Raising a lower bound a few Pauli strings at a time: the π electrons of nitrosamine with its N1–N2 bond stretched to 2.50 Å

Nitrosamine (H₂N₂O, SMILES NN=O, with its heavy atoms numbered from the left), with its N1–N2 bond stretched from 1.31 to 2.50 Å. Bond lengths in Å: N2–O 1.22. We keep 4 electrons in 3 atom-centred combinations of RHF/6-31G* orbitals, and freeze the other 20. They are 1 = p(N1), 2 = p(N2), 3 = p(O).

Let a_p and b_p remove an up and a down electron from orbital p, and E_pq = a_p†a_q + b_p†b_q. Then H = Σ h_pq E_pq + ½ Σ (pq|rs) (E_pq E_rs − δ_qr E_ps) is defined by these rounded integrals, with h_pq = h_qp and (pq|rs) = (qp|rs) = (rs|pq). Any others are set to zero. That can drop small repulsion integrals, apart from their mean field, which we add to h. With that and the rounding, this H is only a model of the active space. Energies are in millihartree.
h11 = −1330, h22 = −1379, h33 = −1550, h12 = −6, h13 = 1, h23 = −157
(11|11) = 640, (11|22) = 202, (11|33) = 160, (22|22) = 751, (22|33) = 390, (33|33) = 820
(23|23) = 6
(11|12) = −2, (11|13) = 2, (22|12) = −8, (22|23) = −7, (33|12) = −3, (33|23) = −9

Number the spin orbitals so that c_p = a_p and c_(p+3) = b_p. The Jordan–Wigner transformation gives each a qubit, with c_j = Z_1⋯Z_(j−1)(X_j + iY_j)/2, so that its occupation is (1 − Z_j)/2. Then H is the average of this sum and its image under the exchange of up and down, j ↔ j + 3:
−2957.25 + 648 Z1 + 414.5 Z2 + 593 Z3 − 14 Y1Y2 − 14 X1X2 − 165 Y2Y3 − 165 X2X3 + 101 Z1Z2 + 80 Z1Z3 + 160 Z1Z4 + 101 Z1Z5 + 80 Z1Z6 + 192 Z2Z3 + 187.75 Z2Z5 + 195 Z2Z6 + 205 Z3Z6 + 2 Y1Z2Y3 + 2 X1Z2X3 + Y1Y2Z4 + X1X2Z4 + 1.5 Y1Y2Z3 + 4 Y1Y2Z5 + 1.5 Y1Y2Z6 + 1.5 X1X2Z3 + 4 X1X2Z5 + 1.5 X1X2Z6 + 3.5 Y2Y3Z5 + 3.5 X2X3Z5 + 4.5 Y2Y3Z6 + 4.5 X2X3Z6 − Y1Z2Y3Z4 − X1Z2X3Z4 + 1.5 Y2Y3Y5Y6 + 3 Y2Y3X5X6 + 1.5 X2X3X5X6

E₀ is the lowest energy of this finite-basis H for N↑ = 2 up and N↓ = 2 down electrons. ⟨H⟩ is linear in the moments, the expectation values of Pauli strings. As H is real, we can take the state to be real. Then strings with an odd number of Y's have moment zero, and so do those that change N↑ by an odd number. We also average the state over the exchange, so that images have the same moment. Minimizing ⟨H⟩ over all values of the moments that meet a chosen set of necessary conditions is a semidefinite program, and gives a lower bound (the moment or sum-of-squares hierarchy, or bootstrap).

The conditions that we impose are:
- Box bounds: every moment is within ±1.
- The square O†O has ⟨O†O⟩ ≥ 0 for every real combination O of the operators in a chosen basis, so that their moment matrix ⟨A†B⟩ is positive semidefinite. The basis can hold 1 and any string that is quadratic in the fermions: a single Z, or X or Y on each of two qubits with Z's between them, times i if it has one Y. The matrix has two blocks: mixed, for those that change N↑ by one, and same-spin, for the others. A moment enters the program when it first appears in H or in a condition, so a larger basis can bring new unknowns. So we test a candidate on the known part of its matrix, leaving out the operators whose products with it are new moments.
- Sum rules: ⟨(2N↑ − 4)P⟩ = ⟨(2N↓ − 4)P⟩ = 0 for every operator P that the basis can hold, where 2N↑ = 3 − Z1 − Z2 − Z3 and 2N↓ = 3 − Z4 − Z5 − Z6.

This H is small enough to diagonalize, so we do that first. To make a trial state, we take the main kets of the exact lowest state, and optimize and round their amplitudes. This trial state, which we don't normalize, gives an upper bound. Its kets give the qubits in order, with Z = 1 on 0 and Z = −1 on 1.
ψ = 50|101110⟩ + 50|110101⟩ + 44|101101⟩ + 20|110110⟩ + 4|011101⟩ + 4|101011⟩ + 3|011110⟩ + 3|110011⟩
Its energy is U ≈ −4039.986. By the gap we mean U minus the lower bound, and by a gain or loss a rise or fall of the lower bound. We also use E₀ to judge our progress and decide when to stop.

We start with these operators in the basis:
Block same-spin: 1
The bound is then −4567.

At each step we look for single operators or small groups that would rule out the current minimizer, and shortlist them, mainly by cheap estimates that use ψ. We try each candidate by solving again, and keep the one that raises the bound most per operator. Those that we show or work through are picked afterwards: the winner, and a sample that favours large gains and violations. Choices are made before rounding, and ties or very near ties are broken arbitrarily. Gains, losses and computed bounds follow from the rounded gaps, so a very small gain or loss shows as zero. Moments, matrix entries, weights and other diagnostics are each rounded from unrounded values, so they can disagree in the last digits, or show as zero when small. Numbers are computed in floating point unless they are called proved. Proved bounds are rounded outwards, and the windows between them come from the printed numbers. By the minimizer we mean the optimal moments, taken near their analytic centre if they aren't unique.

The dual solution is a certificate: it writes ⟨H⟩ as the bound plus nonnegative terms, such as weighted squares. A term's slack is its value in ψ, so the slacks add up to the gap and show where the bound, or ψ, falls short. In a tight certificate, an operator's square can therefore have a large weight only if the operator nearly annihilates ψ. A certificate's split into squares isn't unique, so squares that we quote in different places can come from different splits.

Step 1. The gap is 527. We try 22 candidates, and show 13.
Terms with most slack, taking at most one from each block: 247(1 − ⟨Z1Z6⟩) has 195; 190(1 + ⟨Z2Z5⟩) has 121; 30(1 + ⟨Z1Z4⟩) has 61.
(a) The minimizer has ⟨Z1Z4⟩ = −1 (0.99 in ψ) and ⟨Z1⟩ = −1. For O = iY1Z2Z3X4 + Y1Z2Z3Y4 − X1Z2Z3X4,
⟨O†O⟩ = 3 + 4⟨Z1⟩ + 2⟨Z1Z4⟩ = 3.00 − 4.00 − 2.00 = −3.00, against 1.0 in ψ.
Adding iY1Z2Z3X4, Y1Z2Z3Y4 and X1Z2Z3X4 would constrain ⟨Z1Z4⟩ and ⟨Z1⟩, whose box-bound terms have slack 61 + 1 = 62. They gain 113.
(b) For O = Z1 + Z4 + 1,
⟨O†O⟩ = 3 + 2⟨Z1Z4⟩ + 4⟨Z1⟩ = 3.00 − 2.00 − 4.00 = −3.00, against 1.0 in ψ.
Adding Z1 and Z4 would constrain ⟨Z1Z4⟩ and ⟨Z1⟩, whose box-bound terms have slack 61 + 1 = 62. They gain 113, though neither helps alone.
Gains from other candidates: Z1, Y1Y2 and Z4 → 136; Z1, X1X2 and Z4 → 136; Z1, Y2Y3 and Z4 → 120; Z1, Z4 and Y4Y5 → 136; Z1, Z4 and X4X5 → 136; Z1, Z4 and Y5Y6 → 120; Z1, Z4 and X5X6 → 120; Z1, Y4Y5 and X5X6 → 40; Z1 and Z5 → 68; X1X2, Y2Y3 and Z4 → 40; iY1Z2Z3X4, X1Z2Z3X4 and iX1Z2Z3Y4 → 113.
We keep Z1 and Z4. To see why Z1 and the constant go together, note that Z1|101110⟩ = −|101110⟩. So this ket of ψ is annihilated by Z1 + 1. Its square averages to 0.014 in ψ, against 1.0 for Z1 alone. The new certificate has Z1 in the square of Z1 + 0.99 Z4 + 1.99, with weight 30.

In tables, O combines the new operators, and perhaps some already in the basis, so that its square has a negative average at the minimizer.

Step 2. The gap is 414. We try 26 candidates, and show 11.
The off-diagonal moments that lower the minimizer's energy most, relative to ψ, are ⟨Y2Y3⟩ = 1 (0.87 in ψ; coefficient −165 in ⟨H⟩, counting every term with this moment), ⟨X2X3⟩ = 1 (0.87 in ψ; coefficient −165 in ⟨H⟩) and ⟨Y1Y2⟩ = 1 (0.09 in ψ; coefficient −14 in ⟨H⟩).
The minimizer has ⟨Y1Z2Y3⟩ = −1 (−0.07 in ψ; coefficient 2 in ⟨H⟩) and ⟨Z1⟩ = −1. For O = Z4 − 0.7 iX4Z5Y6 + 0.7,
⟨O†O⟩ = 1.98 + 1.4⟨Y1Z2Y3⟩ + 1.4⟨Z1⟩ = 1.98 − 1.40 − 1.40 = −0.82, against 0.49 in ψ.
Adding iX4Z5Y6 would constrain ⟨Y1Z2Y3⟩, whose box-bound term has slack 1. It gains 4.
Other candidates:
add | O | ⟨O†O⟩ | in ψ | gain
iY1X2 | Z1 − 0.7 iY1X2 + 0.7 | −0.82 | 0.47 | 29
Y1Z2Y3 | Z1 + Y1Z2Y3 + 1.4 | −1.6 | 1.0 | 5
iX1Y2 | Z1 + 0.7 iX1Y2 + 0.7 | −0.82 | 0.47 | 29
Z2, Z3, Z5 | Z5 + 0.6 Z2 − 0.6 Z3 − 1 | −3.4 | 1.7 | 139
Z2, Z5, Z6 | Z2 + 0.6 Z5 − 0.6 Z6 − 1 | −3.4 | 1.7 | 139
Y2Y3 | Y2Y3 − Z4 − 1 | −3.0 | 1.0 | 7
X2X3 | X2X3 − Z4 − 1 | −3.0 | 1.0 | 7
Z3, Z5 | Z3 − Z5 + 1 | −3.0 | 1.4 | 139
iX4Y5 | Z4 + 0.7 iX4Y5 + 0.7 | −0.82 | 0.47 | 29
Y2Z3Z4Y5, iY2Z3Z4Z5X6, iX3Z4Y5 | Y2Z3Z4Y5 + iY2Z3Z4Z5X6 + iX3Z4Y5 | −3.0 | 1.4 | 6
We keep Z3 and Z5. The new certificate has Z3 in the square of Z3 − Z5 − 0.6 Z4 + 0.4 Z1 + …, with weight 99.

Step 3. The gap is 274.9. We try 31 candidates, and show 10.
Terms with most slack: the square of Z3 − Z5 − 0.77 Z4 + 0.23 Z1 + … with weight 96 has 112.
(a) The minimizer has ⟨Z2Z6⟩ = 0.59 (0.36 in ψ), ⟨Z1Z6⟩ = 0.47 (0.21 in ψ), ⟨Y2Y3⟩ = 1 (0.87 in ψ; coefficient −165 in ⟨H⟩) and ⟨Z1Z2⟩ = −0.42. For O = Z3 + 0.7 iY2X3 − 0.6 Z5 − 0.5 Z4,
⟨O†O⟩ = 2.1 − 1.4⟨Y2Y3⟩ − 1.2⟨Z2Z6⟩ − ⟨Z1Z6⟩ + 0.6⟨Z1Z2⟩ = 2.10 − 1.40 − 0.71 − 0.47 − 0.25 = −0.73, against 0.11 in ψ.
Adding iY2X3 would constrain ⟨Y2Y3⟩, whose box-bound term has slack 11. It gains 156.3.
(b) The minimizer has ⟨Y1Y2Z4⟩ = 1 (−0.09 in ψ; coefficient 1 in ⟨H⟩), ⟨Y1Y2⟩ = 1 (0.09 in ψ; coefficient −14 in ⟨H⟩) and ⟨Z1⟩ = −0.65. For O = Y1Y2 − 0.9 Z4 − 0.9,
⟨O†O⟩ = 2.62 − 1.8⟨Y1Y2Z4⟩ − 1.8⟨Y1Y2⟩ + 1.62⟨Z1⟩ = 2.62 − 1.80 − 1.80 − 1.05 = −2.03, against 1.0 in ψ.
Adding Y1Y2 would constrain ⟨Y1Y2⟩, ⟨Y1Y2Z3⟩ and ⟨Y1Y2Z5⟩, whose box-bound terms have slack 8 + 8 + 3 = 19. It gains 12.7.
Gains from other candidates: Y1Y2, X1X2 and Z6 → 20.1; X1X2 → 12.7; iX2Y3 → 156.3; Y4Y5 → 12.7; iY4Z5X6 → 3.9; Y4Z5Y6 → 1.5; iX5Y6 → 156.3; iY2Z3Z4Z5X6, iX3Z4Y5 and X3Z4Z5X6 → 6.0.
We keep iY2X3. Note that iY2X3|101101⟩ = −Z3|110101⟩. These kets have amplitudes 44 and 50 in ψ, so they cancel in iY2X3 + 0.88 Z3. Its square averages to 0.24 in ψ, against 1.0 for iY2X3 alone. The new certificate has iY2X3 in the square of Z3 + 0.79 iY2X3 − 0.46 Z5 + 0.47 + …, with weight 214.

Step 4. The gap is 118.6. We try 27 candidates, and show 12.
Terms with most slack: the square of Z4 + 0.89 Z1 − 0.16 Z3 + 1.24 + … with weight 116 has 43.
(a) The minimizer has ⟨X1X3⟩ = 1 (0.07 in ψ; coefficient 0 in ⟨H⟩) and ⟨Y1Y2⟩ = 1 (0.09 in ψ; coefficient −14 in ⟨H⟩). For O = iX1Y2 + 0.7 Z1 − 0.7 iY2X3,
⟨O†O⟩ = 1.98 − 1.4⟨Y1Y2⟩ − 1.4⟨X1X3⟩ = 1.98 − 1.40 − 1.40 = −0.82, against 1.8 in ψ.
Adding iX1Y2 would constrain ⟨Y1Y2⟩ and ⟨X1X3⟩, whose box-bound terms have slack 8 + 1 = 9. It gains 35.0.
(b) The minimizer has ⟨X1X2Z4⟩ = 1 (−0.09 in ψ; coefficient 1 in ⟨H⟩), ⟨X1X2⟩ = 1 (0.09 in ψ; coefficient −14 in ⟨H⟩) and ⟨Z1⟩ = −0.69. For O = X4X5 − 0.9 Z1 − 0.9,
⟨O†O⟩ = 2.62 − 1.8⟨X1X2Z4⟩ − 1.8⟨X1X2⟩ + 1.62⟨Z1⟩ = 2.62 − 1.80 − 1.80 − 1.12 = −2.10, against 1.0 in ψ.
Adding X4X5 would constrain ⟨X1X2⟩, ⟨X1X2Z4⟩ and ⟨X1X2Z6⟩, whose box-bound terms have slack 8 + 0 + 0 = 8. It gains 14.0.
Gains from other candidates: iY1X2 → 32.0; Y1Y2 → 16.1; Y1Y2, X1X2 and Z6 → 24.0; iY1Z2X3 → 4.0; X1X2 → 17.0; iX1Z2Y3 → 33.9; iY4X5 → 31.4; Y4Y5 → 14.0; iX4Y5 → 31.4; Y2Z3Z4Y5, iY2Z3Z4Z5X6 and iX3Z4Y5 → 3.7.
We keep iX1Y2.

Step 5. The gap is 83.6. We try 23 candidates, and show 7.
Off the diagonal, the energy is lowered most by ⟨Y2Y3X5X6⟩ = −1 (0.92 in ψ; coefficient 3 in ⟨H⟩), ⟨Y1Y2Z5⟩ = −1 (0.01 in ψ; coefficient 4 in ⟨H⟩), ⟨X1X2Z5⟩ = −1 (0.01 in ψ; coefficient 4 in ⟨H⟩) and ⟨Y2Y3Z5⟩ = −0.79 (0.32 in ψ; coefficient 3.5 in ⟨H⟩).
add | O | ⟨O†O⟩ | in ψ | gain
Y1Z2Y3 | Z4 − 0.8 Y1Z2Y3 + 0.5 | −0.33 | 0.84 | 0.9
Y1Z2Y3, X1X2 | Z4 − 0.9 Y1Z2Y3 − 0.9 X1X2 | −2.3 | 1.2 | 4.2
Y2Y3, X5X6, Z6 | Y2Y3 + 0.8 Z6 + 0.7 Z5 + 0.5 X5X6 | −2.1 | 2.1 | 14.6
iX2Y3 | Z3 − 0.6 Z4 + 0.5 iY2X3 − 0.5 iX2Y3 − 0.4 Z5 | −0.10 | 0.13 | 18.7
Y5Y6 | Z1 − Y5Y6 + 0.9 | −1.9 | 1.2 | 5.1
X5X6 | Z1 − X5X6 + 0.9 | −1.9 | 1.2 | 5.1
iY2Z3Z4Z5X6, iX3Z4Y5, X3Z4Z5X6 | iY2Z3Z4Z5X6 + iX3Z4Y5 − 0.9 X3Z4Z5X6 | −2.0 | 1.5 | 3.7
We keep iX2Y3. The new certificate has iX2Y3 in the square of Z3 − 0.49 Z5 − 0.42 iX2Y3 + 0.57 + …, with weight 199, and its cross terms with iX2Y3 supply all of the coefficient −165 of ⟨X2X3⟩ in ⟨H⟩.

Step 6. The gap is 64.9. We try 23 candidates, and show 12.
Terms with most slack: the square of Z4 + 0.85 Z1 − 0.26 Z3 + 1.31 + … with weight 117 has 26; 3.5(1 − ⟨Z1Y5Y6⟩) has 7.
(a) The minimizer has ⟨Y2Y3X5X6⟩ = −1 (0.92 in ψ; coefficient 3 in ⟨H⟩), ⟨Y2Y3⟩ = 0.74 and ⟨X2X3⟩ = 0.74. For O = iY2Z3Z4Z5X6 + iX3Z4Y5 − 0.9 X3Z4Z5X6,
⟨O†O⟩ = 2.81 + 2⟨Y2Y3X5X6⟩ − 1.8⟨Y2Y3⟩ − 1.8⟨X2X3⟩ = 2.81 − 2.00 − 1.33 − 1.33 = −1.85, against 1.5 in ψ.
Adding iY2Z3Z4Z5X6, iX3Z4Y5 and X3Z4Z5X6 would constrain ⟨Y2Y3X5X6⟩, whose box-bound term has slack 6. They gain 3.3.
(b) The minimizer has ⟨Z1Y5Y6⟩ = 1 (−0.86 in ψ; coefficient 0 in ⟨H⟩) and ⟨Z1⟩ = −0.77. For O = Y2Y3 − Z4 − 0.9,
⟨O†O⟩ = 2.81 − 2⟨Z1Y5Y6⟩ − 1.8⟨Y2Y3⟩ + 1.8⟨Z1⟩ = 2.81 − 2.00 − 1.33 − 1.39 = −1.91, against 1.2 in ψ.
Adding Y2Y3 would constrain ⟨Z1Y5Y6⟩, whose box-bound term has slack 7. It gains 5.6.
Gains from other candidates: X1X2 → 3.3; Z2, Y2Y3 and X5X6 → 14.6; Z2, X2X3 and Y5Y6 → 14.6; Y2Y3, X5X6 and Z6 → 14.6; X2X3 → 5.6; X2X3, Y5Y6 and Z6 → 14.6; Y4Y5 → 3.2; X4X5 → 3.2; Y5Y6 → 5.4; X5X6 → 5.4.
We keep Y2Y3. The new certificate has Y2Y3 in the square of Z4 + 0.71 Z1 − 0.018 Y2Y3 + 1.13 + …, with weight 122.

Step 7. The gap is 59.3. We try 22 candidates, and show 11.
(a) The minimizer has ⟨Y2Y3X5X6⟩ = −1 (0.92 in ψ; coefficient 3 in ⟨H⟩), ⟨Y2Y3⟩ = 0.74 and ⟨X2X3⟩ = 0.74. For O = iX2Z3Z4Z5Y6 + iY3Z4X5 − 0.9 X2Z3Z4X5,
⟨O†O⟩ = 2.81 + 2⟨Y2Y3X5X6⟩ − 1.8⟨Y2Y3⟩ − 1.8⟨X2X3⟩ = 2.81 − 2.00 − 1.33 − 1.33 = −1.85, against 1.5 in ψ.
Adding X2Z3Z4X5, iX2Z3Z4Z5Y6 and iY3Z4X5 would constrain ⟨Y2Y3X5X6⟩, whose box-bound term has slack 6. They gain 3.2.
(b) For O = iY2Z3Z4Z5X6 + iX3Z4Y5 + 0.9 Y2Z3Z4Y5,
⟨O†O⟩ = 2.81 + 2⟨Y2Y3X5X6⟩ − 1.8⟨X2X3⟩ − 1.8⟨Y2Y3⟩ = 2.81 − 2.00 − 1.33 − 1.33 = −1.85, against 1.5 in ψ.
Adding Y2Z3Z4Y5, iY2Z3Z4Z5X6 and iX3Z4Y5 would constrain ⟨Y2Y3X5X6⟩, whose box-bound term has slack 6. They gain 3.2.
Gains from other candidates: Y1Y2 → 3.1; Y1Z2Y3 → 0.7; Y1Z2Y3 and X1X2 → 4.0; X1Z2X3 → 0.8; X2X3 → 5.5; Y4Z5Y6 → 0.7; X4X5 → 3.2; Y5Y6 → 2.5; X5X6 → 9.0.
We keep X5X6. The new certificate has X5X6 in the square of Z4 + 0.89 Z1 − 0.76 Y2Y3 − 0.59 X5X6 + 2.31 + …, with weight 3.3, and its cross terms with X5X6 supply all of the coefficient 3 of ⟨Y2Y3X5X6⟩ in ⟨H⟩.

Step 8. The gap is 50.3. We try 23 candidates.
Off the diagonal, the energy is lowered most by ⟨Y1Y2Z5⟩ = −1 (0.01 in ψ; coefficient 4 in ⟨H⟩), ⟨X1X2Z5⟩ = −1 (0.01 in ψ; coefficient 4 in ⟨H⟩), ⟨Y2Y3Y5Y6⟩ = −1 (0.92 in ψ; coefficient 1.5 in ⟨H⟩) and ⟨X2X3X5X6⟩ = −1 (0.92 in ψ; coefficient 1.5 in ⟨H⟩).
As a check, we then solve for each operator not yet in block same-spin, with these gains: iY1X2 → 0.8; Y1Y2 → 3.1; iY1Z2X3 → 0.2; Y1Z2Y3 → 0.7; X1X2 → 3.2; X1Z2X3 → 0.8; iX1Z2Y3 → 0.8; Z2 → 0.0; X2X3 → 2.4; iY4X5 → 0.0; Y4Y5 → 3.2; iY4Z5X6 → 0.0; Y4Z5Y6 → 0.7; X4X5 → 3.2; iX4Y5 → 0.0; X4Z5X6 → 0.7; iX4Z5Y6 → 0.0; iY5X6 → 0.1; Y5Y6 → 2.7; iX5Y6 → 0.0; Z6 → 0.0.
The best of these is also the best of our candidates. We keep X1X2. The new certificate has X1X2 in the square of Z3 + 0.81 Z1 − 0.51 Z5 − 0.017 X1X2 + 1.08 + …, with weight 149, and its cross terms with X1X2 supply 2.5 of the coefficient 4 of ⟨X1X2Z5⟩ in ⟨H⟩.

If a square averages to −v at the minimizer, forcing it up to zero should raise the bound by about kv²/2, where k is its stiffness. A new operator often gains more than that, since it allows other squares too. One extra solve gives the stiffness of every square: 1/k = gᵀ(∇²Φ)⁻¹g, where g is the gradient of that average with respect to the independent moments, and Φ = −μ Σ log det is the interior-point solver's barrier, summed over the blocks and scalar inequalities, at the central path's point with μ = gap/200. These estimates can be a poor guide, so we leave them out at steps where box bounds account for much of the gap, and out of a step's table, or its set of worked examples, if that has an estimate far above the gap.

Step 9. The gap is 47.1. We try 23 candidates, and show 11.
(a) The minimizer has ⟨Y1Y2Z4⟩ = 1 (−0.09 in ψ; coefficient 1 in ⟨H⟩), ⟨Z1⟩ = −0.75 and ⟨Y1Y2⟩ = 0.15. For O = Z1 − 0.8 Y4Y5 + 0.7,
⟨O†O⟩ = 2.13 − 1.6⟨Y1Y2Z4⟩ + 1.4⟨Z1⟩ − 1.12⟨Y1Y2⟩ = 2.13 − 1.60 − 1.05 − 0.17 = −0.69, against 0.78 in ψ.
Adding Y4Y5 would bring in the new moments ⟨Y1Y2X4X5⟩ and ⟨Y1Y2Y5Y6⟩, and give the enlarged matrix the lowest eigenvalue −0.39, whose eigenvector's square has stiffness 5.1, which suggests a gain of 0.4. It gains 3.2.
(b) The minimizer has ⟨X2X3X5X6⟩ = −1 (0.92 in ψ; coefficient 1.5 in ⟨H⟩) and ⟨X2X3⟩ = 0.73. For O = X2X3 + X5X6 − 0.9,
⟨O†O⟩ = 2.81 + 2⟨X2X3X5X6⟩ − 3.6⟨X2X3⟩ = 2.81 − 2.00 − 2.63 = −1.82, against 1.5 in ψ.
Adding X2X3 would give eigenvalue −0.83 and stiffness 17, so we expect 5.9. It gains 2.5.
Gains from other candidates: Y1Y2 → 3.0; Y1Z2Y3 → 0.8; X1Z2X3 → 0.9; Y4Y5 and X4Z5X6 → 4.0; X4Z5X6 → 0.8; Y5Y6 → 2.7; iY2Z3Z4X5, Y2Z3Z4Z5Y6 and X3Z4X5 → 1.6; Y2Z3Z4Z5Y6, X3Z4X5 and iX3Z4Z5Y6 → 1.6; iX2Z3Z4Y5, X2Z3Z4Z5X6 and iY3Z4Z5X6 → 1.6.
We keep Y4Y5. The new certificate has Y4Y5 in the square of Z1 + 0.83 Z3 − 0.03 Y4Y5 + 1.39 + …, with weight 54, and its cross terms with Y4Y5 supply −4.2 of the coefficient −14 of ⟨Y1Y2⟩ in ⟨H⟩.

Step 10. The gap is 43.9. We try 23 candidates, and show 7.
(a) The minimizer has ⟨Y2Y3Y5Y6⟩ = −1 (0.92 in ψ; coefficient 1.5 in ⟨H⟩) and ⟨Y2Y3⟩ = 0.73. For O = Y2Y3 + Y5Y6 − 0.9,
⟨O†O⟩ = 2.81 + 2⟨Y2Y3Y5Y6⟩ − 3.6⟨Y2Y3⟩ = 2.81 − 2.00 − 2.63 = −1.82, against 1.5 in ψ.
Adding Y5Y6 would bring in the new moment ⟨X1X2Y5Y6⟩, and give eigenvalue −0.83 and stiffness 18, so we expect 6.2. It gains 2.7.
(b) The minimizer has ⟨X2X3X5X6⟩ = −1 (0.92 in ψ; coefficient 1.5 in ⟨H⟩) and ⟨X2X3⟩ = 0.73. For O = X2X3 + X5X6 − 0.9,
⟨O†O⟩ = 2.81 + 2⟨X2X3X5X6⟩ − 3.6⟨X2X3⟩ = 2.81 − 2.00 − 2.63 = −1.82, against 1.5 in ψ.
Adding X2X3 would bring in the new moment ⟨Y1Y2X5X6⟩, and give eigenvalue −0.83 and stiffness 18, so we expect 6.2. It gains 2.5.
Gains from other candidates: iY1X2 → 0.7; X1Z2X3 → 0.9; X4Z5X6 → 0.8; iX2Z3Z4Y5, Y3Z4Y5 and iY3Z4Z5X6 → 1.6; X2Z3Z4Z5X6, Y3Z4Y5 and iY3Z4Z5X6 → 1.6.
We keep Y5Y6. The new certificate has Y5Y6 in the square of Z3 − 0.55 Z5 − 0.14 Y5Y6 − 0.1 Y2Y3 + 0.56 + …, with weight 58, and its cross terms with Y5Y6 supply all of the coefficient 1.5 of ⟨Y2Y3Y5Y6⟩ in ⟨H⟩.

Step 11. The gap is 41.2. We try 23 candidates, and show 6.
Gains from some candidates: iY1X2 → 0.7; X2X3 → 2.0; Y4Z5Y6 → 0.8; X4Z5X6 → 0.8; iX2Z3Z4Y5, X2Z3Z4Z5X6 and iY3Z4Z5X6 → 1.6; X2Z3Z4Z5X6, Y3Z4Y5 and iY3Z4Z5X6 → 1.6.
A larger group can help where its members can't. So when progress is slow, we may also add many of a block's operators at once, and repeatedly drop those that the certificate needs least. Of the groups along the way that are small enough for one step (never over 14) and keep over 15% of the gain that the pruning starts with, we take the one that gains most per operator. Blocks that lack fewer than four operators are left out. A dash means that the operators added gain too little to be worth pruning, or that pruning left no such group.
block | missing operators | gain from all | group left by pruning | its gain | per operator
same-spin | 18 | 5.0 | iY1X2, iY1Z2X3, Y1Z2Y3, X1Z2X3, Z2, X2X3, iY4X5, Y4Z5Y6, iX4Y5, X4Z5X6, iX4Z5Y6, iY5X6, iX5Y6, Z6 | 5.0 | 0.36
mixed | 36 | 41.1 | iY1Z2Z3X4, Y1Z2Z3Y4, X1Z2Z3X4, iX1Z2Z3Y4, Y2Z3Z4Z5Y6, iY3Z4Z5X6, Y3Z4Z5Y6, X3Z4Z5X6, iX3Z4Z5Y6 | 34.0 | 3.8
We keep iY1Z2Z3X4, Y1Z2Z3Y4, X1Z2Z3X4, iX1Z2Z3Y4, Y2Z3Z4Z5Y6, iY3Z4Z5X6, Y3Z4Z5Y6, X3Z4Z5X6 and iX3Z4Z5Y6.

Steps 12 to 16, showing only what we keep:
step | gap | add | O | ⟨O†O⟩ | in ψ | gain
12 | 7.22 | X2X3 | X2X3 + X5X6 − 0.9 | −2.3 | 1.5 | 2.51
13 | 4.71 | X3Z4X5 | iX3Z4Z5Y6 + 0.6 Y2Z3Z4Z5Y6 + 0.4 iY3Z4Z5X6 − 0.4 X3Z4X5 + 0.2 Y3Z4Z5Y6 | −0.059 | 0.066 | 2.45
14 | 2.258 | X4Z5X6 | Z1 − 0.7 Z4 − 0.7 X4Z5X6 | −0.79 | 0.50 | 0.913
15 | 1.345 | iX1Z2Z3Z4Z5Y6 | iY1Z2Z3X4 + 0.7 Y1Z2Z3Y4 + 0.7 iX1Z2Z3Z4Z5Y6 | −0.81 | 0.49 | 1.069
16 | 0.276 | iY1X2 | X1X2 − 0.9 iY1X2 − 0.6 Y4Y5 − 0.4 X4Z5X6 | −0.12 | 0.12 | 0.082

With 26 operators added, the bound is −4040.180 and the gap is 0.194. We stop here to keep the program small.

Gains from completing one block: same-spin → 0.117; mixed → 0.144.
Putting every allowed operator into the basis would leave a gap of 0.050.

The sum-of-squares certificate for the conditions that we chose, rounded to rational numbers and verified in exact arithmetic, proves E₀ ≥ −4040.181. These are some of its main squares:
weight | operator | slack
110 | Z1 + 0.81 Z3 + 0.78 iY2X3 + 0.74 + … | 0.035
88 | iX3Z4Z5Y6 + 0.69 Y2Z3Z4Z5Y6 + 0.49 iY3Z4Z5X6 + 0.35 Y3Z4Z5Y6 + … | 0.067
55 | iY1Z2Z3X4 + 0.98 Y1Z2Z3Y4 − 0.98 X1Z2Z3X4 + 0.96 iX1Z2Z3Y4 + … | 0.002
27 | Y5Y6 + 0.78 Z4 − 0.7 X5X6 + 0.78 + … | 0.038
16 | X1X2 − iY1X2 − 0.11 iY2X3 − 0.09 + … | 0.008
13 | Z3 + 0.97 iY2X3 + 0.71 Y2Y3 − 0.52 Z5 + … | 0.045
Note that Z3|101101⟩ = −iY2X3|110101⟩. These kets have amplitudes 44 and 50 in ψ, so they cancel in Z3 + 0.88 iY2X3. Its square averages to 0.24 in ψ, against 1.0 for Z3 alone.
Note that iX3Z4Z5Y6|101101⟩ = −Y2Z3Z4Z5Y6|110101⟩. These kets have amplitudes 44 and 50 in ψ, so they cancel in iX3Z4Z5Y6 + 0.88 Y2Z3Z4Z5Y6. Its square averages to 0.24 in ψ, against 1.0 for iX3Z4Z5Y6 alone.
Note that iY1Z2Z3X4|101110⟩ = −Y1Z2Z3Y4|101110⟩. So this ket of ψ is annihilated by iY1Z2Z3X4 + Y1Z2Z3Y4. Its square averages to 0.014 in ψ, against 1.0 for iY1Z2Z3X4 alone.

With the trial state, we have proved −4040.181 ≤ E₀ ≤ −4039.986, a window of 0.195. Our earlier diagonalization gave E₀ ≈ −4040.036, so the lower bound is off by 0.145 and the upper by 0.050.